Certifying the spin gap of 1,1-diphenylethylene in the Hubbard model

The molecule is C₁₄H₁₂, with the SMILES C=C(c1ccccc1)c1ccccc1. Its 14 carbons, numbered in that order, have one π orbital each, and the 15 bonds are 1–2–…–8, 9–10–11–12–13–14, 2–9, 3–8 and 9–14. The Hamiltonian is H = −t Σ hᵢⱼ + U Σ nᵢ↑nᵢ↓, where hᵢⱼ = Σσ (c†ᵢσ cⱼσ + h.c.) hops along a bond. Here t = 1 and U = 3, so energies are in units of t.

For 14 π electrons in this finite lattice model, E(M) is the lowest energy with Sᶻ = M, that is, with total spin at least M. Is the ground state a singlet, and by what margin?

Bounds are rounded outwards (lower ones down, upper ones up). Gaps and percentages come from the rounded numbers.

The Hückel levels are ±2.3073, ±2, ±1.5356, ±1 (three times) and ±0.5645, so 14 free electrons close a shell below a gap of 1.1290. Atom by atom, the frontier orbitals are (0.62, 0.35, −0.21, −0.23, 0.08, 0.28, 0.08, −0.23, −0.21, −0.23, 0.08, 0.28, 0.08, −0.23) at −0.5645 and (0.62, −0.35, −0.21, 0.23, 0.08, −0.28, 0.08, 0.23, −0.21, 0.23, 0.08, −0.28, 0.08, 0.23) at 0.5645. Atoms 1, 3, 5, 7, 9, 11 and 13 form one sublattice, against seven in the other, so Lieb's theorem gives S = 0, but not the size of the gap.

Free electrons have −18.81 at M = 0 and −17.69 at M = 1. With the interaction, matrix-product states of bond dimension 200 give E(0) ≤ −10.520 and E(1) ≤ −9.871.

The trial states suggest Δ = E(1) − E(0) ≈ 0.649, but a positive lower bound on Δ needs a lower bound on E(1) above −10.520. We minimize ⟨H⟩ over moments for which ⟨A†B⟩ is a positive semidefinite matrix, and verify the dual solution in interval arithmetic. The sector enters as ⟨A†Z⟩ = 0 for Z = Σnᵢ − 14 and, for M = 1, the total Sᶻ − 1. Moments are averaged over particle–hole conjugation and the eight permutations of the atoms that preserve H. Rung 0 draws A and B from 1, cᵢσ, nᵢ, nᵢ↑nᵢ↓, cᵢ↑cᵢ↓ and the spins Sᵢ, and each later rung adds a family, all together with adjoints, spin-rotated images and i ↔ j.

rung | added | moments | seconds | E(0) ≥ | E(1) ≥ | Δ ≥ | Δ ≤
0 | – | 132 and 230 | 0.2 | −18.815 | −17.686 | −7.166 | 8.944
1 | nᵢ↓cᵢ↑ on the 14 atoms | 168 and 308 | 0.2 | −11.420 | −10.975 | −0.455 | 1.549
2 | Sᶻᵢcⱼ↑ + S⁻ᵢcⱼ↓ on the 15 bonds | 293 and 580 | 0.6 | −10.932 | −10.414 | 0.106 | 1.061
3 | Sᶻᵢcₖ↑ + S⁻ᵢcₖ↓ on the 19 pairs i, k two bonds apart | 566 and 1156 | 2.7 | −10.779 | −10.274 | 0.246 | 0.908
4 | nᵢcⱼ↑ on the 15 bonds | 836 and 1735 | 9.5 | −10.763 | −10.234 | 0.286 | 0.892
5 | c†ⱼ↓cᵢ↑cᵢ↓ on the 15 bonds | 1174 and 2450 | 16 | −10.679 | −10.172 | 0.348 | 0.808
6 | c†ᵢσ cⱼσ′ and cᵢσ cⱼσ′ on the 15 bonds | 1319 and 2759 | 22 | −10.678 | −10.169 | 0.351 | 0.807

Rung 2 is the first to prove Δ > 0, and the last bracket is 70% as wide as the expected gap. So the ground state is a singlet, and these bounds put every other spin at least 0.351 higher. The differences of each rung's two lower bounds, 0.445, 0.518, 0.505, 0.529, 0.507 and 0.509 from rung 1 on, are only estimates. At rung 4, a rotation-invariant mixture with only ⟨S²⟩ ≥ 2 has 836 moments and gives E(1) ≥ −10.756, a loss of 0.522.

Some uncertified moments at rung 6, beside the symmetry-averaged trial states', are:

moment | M = 0, optimum | M = 0, trial | M = 1, optimum | M = 1, trial
⟨Sᶻ₁⟩ | 0.000 | 0.000 | 0.329 | 0.429
⟨Sᶻ₂⟩ | 0.000 | 0.000 | 0.076 | 0.144
⟨Sᶻ₃⟩ | 0.000 | 0.000 | 0.029 | −0.002
⟨Sᶻ₄⟩ | 0.000 | 0.000 | 0.082 | 0.088
⟨Sᶻ₅⟩ | 0.000 | 0.000 | 0.007 | −0.029
⟨Sᶻ₆⟩ | 0.000 | 0.000 | 0.092 | 0.098
⟨h₁₂⟩ | 1.350 | 1.415 | 0.810 | 0.542
⟨h₂₃⟩ | 0.723 | 0.671 | 0.916 | 0.955
⟨h₃₄⟩ | 1.090 | 1.107 | 0.961 | 0.958
⟨h₄₅⟩ | 1.174 | 1.187 | 1.168 | 1.212
⟨h₅₆⟩ | 1.153 | 1.163 | 1.078 | 1.100

For other values of U the first rungs give these lower bounds on Δ.

U | E(0) ≤ | E(1) ≤ | difference | rung 1 | rung 2 | rung 3 | rung 4 | rung 5
1 | −15.557 | −14.607 | 0.950 | 0.671 | 0.820 | 0.850 | 0.874 | 0.899
2 | −12.789 | −11.998 | 0.791 | 0.064 | 0.455 | 0.530 | 0.570 | 0.622
4 | −8.735 | −8.211 | 0.524 | −0.820 | −0.171 | 0.038 | 0.070 | 0.132
8 | −4.906 | −4.653 | 0.253 | −1.128 | −0.484 | −0.171 | −0.159 | −0.110
16 | −2.543 | −2.419 | 0.124 | −0.755 | −0.340 | −0.092 | −0.088 | −0.066